The Hartree–Fock weight in BeH₂, from energy moments

BeH₂ is linear, in the order H–Be–H along z. It has Be–H = 1.33 Å. Ĥ is the Coulomb Hamiltonian of 4 electrons in all 12 6-31G orbitals outside a frozen core of 2 electrons, where Hartree–Fock (RHF) fills 2σg² 1σu². Its rounded integrals define a finite-basis problem, not the continuum one. Energies are in mEh, with totals counted from E(RHF) = −15.759 Eh. The Fock levels are 2σg −486 (57% on H), 1σu −447 (51% on H), 1πu 89 (100% on Be), 3σg 204, 2σu 290, 4σg 438, 2πu 471, 3σu 586, 5σg 1215 and 4σu 1467. Percentages are uncertified weights of orbitals on sets of like atoms and, below, of vectors in excitations i → a of the RHF determinant (only the largest are listed).

ψ is the lowest of 332 ¹Ag states (in D₂h), with energy E₀. Bound w = |⟨Φ|ψ⟩|², for the RHF determinant Φ, from its Lanczos coefficients a_k (diagonal) and b_k, which encode its energy moments, and a sharp floor under the second level. Bounds are rounded outwards. Widths are taken from the printed bounds; other table entries, intermediate steps and diagnostics use unrounded values.

As exceptions, (V/D)², the share of the variance and the share of the slack come from the printed numbers.

The second ¹Ag level (61% 2σg → 3σg), rounded down, is β = 364. A verified Cholesky factorization of Ĥ − β plus a rank-one term proves that only ψ lies below it (this step needs the whole matrix, and is not timed below). So w is Φ's whole weight below 364. These are the heaviest excitations in ψ, each with the norm V and mean energy D of its part of ĤΦ, and the first-order weight (V/D)² (all uncertified):
excitation | coupling V | energy D | (V/D)² | weight in ψ
2σg² → 1πu² | 48 | 757 | 0.0040 | 0.0042
1σu² → 3σg² | 42 | 887 | 0.0022 | 0.0031
2σg 1σu → 4σg 3σu | 72 | 1580 | 0.0021 | 0.0027
2σg 1σu → 3σg 3σu | 48 | 1371 | 0.0012 | 0.0021
2σg 1σu → 3σg 4σu | 66 | 2187 | 0.00091 | 0.0016

Their V² make up 24% of the variance, b₁² = 256.05². With a₁ = 0, Cantelli's inequality gives w ≥ 364²/(364² + 256.05²) ≈ 0.668. Next, a₂ = 1956.19, so the Ritz values are 978.095 ∓ √(978.095² + 256.05²) = −32.96 and 1989.15. As E₀ is below the first, averaging (Ĥ − 1989.15)² in Φ gives w ≤ (256.05² + 1989.15²)/2022.11² ≈ 0.984 (Gauss). For the other side, the pivots of the Lanczos matrix minus β start from d₁ = −364, with d₂ = 1956.19 − 364 + 256.05²/364 = 1772.3. Closing the chain with a* = β + b₂²/d₂ = 364 + 811.28²/1772.3 = 735.4 makes β an eigenvalue, with the levels −55.6, 364 and 2383.1 (Gauss–Radau) and the lowest eigenvector (1, −0.2171, 0.2226). No spectrum with these moments has less weight below β (Chebyshev–Markov–Stieltjes), so w ≥ 1/(1 + 0.2171² + 0.2226²) ≈ 0.911.

Repeating this for 9 steps (0.5 ms to find a_k and b_k), the lowest levels also enclose E₀ (Lehmann, Ritz). The last column uses the uncertified w = 0.96960:
k | a_k | b_k | d_k | a* | E₀ ≥ | E₀ ≤ | w ≥ | w ≤ | width/(1 − w)
1 | 0 | 256 | −364 | 184 | −180.2 | 0 | 0.668 | 1 | 11
2 | 1956 | 811 | 1772 | 735 | −55.6 | −32.9 | 0.911 | 0.984 | 2.4
3 | 2175 | 934 | 1440 | 970 | −43.3 | −38.6 | 0.954 | 0.975 | 0.69
4 | 3618 | 1766 | 2648 | 1542 | −40.8 | −39.4 | 0.9661 | 0.9728 | 0.22
5 | 2948 | 1342 | 1406 | 1644 | −40.28 | −39.82 | 0.9686 | 0.9714 | 0.092
6 | 3110 | 1482 | 1466 | 1862 | −40.15 | −39.98 | 0.9693 | 0.9707 | 0.046
7 | 2581 | 1140 | 719 | 2170 | −40.129 | −40.077 | 0.96954 | 0.97000 | 0.015
8 | 2987 | 1190 | 817 | 2095 | −40.124 | −40.109 | 0.96958 | 0.96973 | 0.0049
9 | 2867 | 1028 | 771 | 1735 | −40.1218 | −40.1185 | 0.969595 | 0.969632 | 0.0012

At k = 3, 74% of the slack is in the lower bound, whose spectrum puts 0.028 at 364. The true second level has 0.0040, and the heaviest excited levels have 0.0040 at 364 (61% 2σg → 3σg), 0.0072 at 925 (23% 2σg² → 3σg²) and 0.0018 at 1171 (15% 2σg² → 2σu²), uncertified. Lowering β to 162 or 41 would leave w ≥ 0.910 or 0.702. Knowing E₀ = −40.12 would give Eckart's w ≥ 364/404.12 ≈ 0.900, and Gordon's w ≤ 1/(1 + (40.12/256.05)²) ≈ 0.977, and then [0.959, 0.972] at k = 2, [0.9681, 0.9706] at k = 3 and [0.96921, 0.96999] at k = 4.

Varying Be–H, with new orbitals each time:
Be–H | b₁ | a₂ | b₂ | β | w ≥ (Cantelli) | w at k = 2 | w later | heaviest excitation
1.20 Å | 260 | 2101 | 820 | 396 | 0.698 | [0.926, 0.986] | [0.9727, 0.9751] at k = 5 | 0.41% 2σg² → 1πu²
1.33 Å | 256 | 1956 | 811 | 364 | 0.668 | [0.911, 0.984] | [0.9686, 0.9714] at k = 5 | 0.42% 2σg² → 1πu²
1.60 Å | 249 | 1687 | 826 | 277 | 0.553 | [0.849, 0.980] | [0.9530, 0.9559] at k = 6 | 0.82% 1σu² → 3σg²
1.80 Å | 245 | 1520 | 852 | 202 | 0.405 | [0.747, 0.976] | [0.9309, 0.9343] at k = 7 | 1.6% 1σu² → 3σg²
2.10 Å | 242 | 1315 | 894 | 91 | 0.124 | [0.420, 0.970] | [0.8678, 0.8722] at k = 9 | 4.6% 1σu² → 3σg²

So w falls at each step from 1.20 Å to 2.10 Å.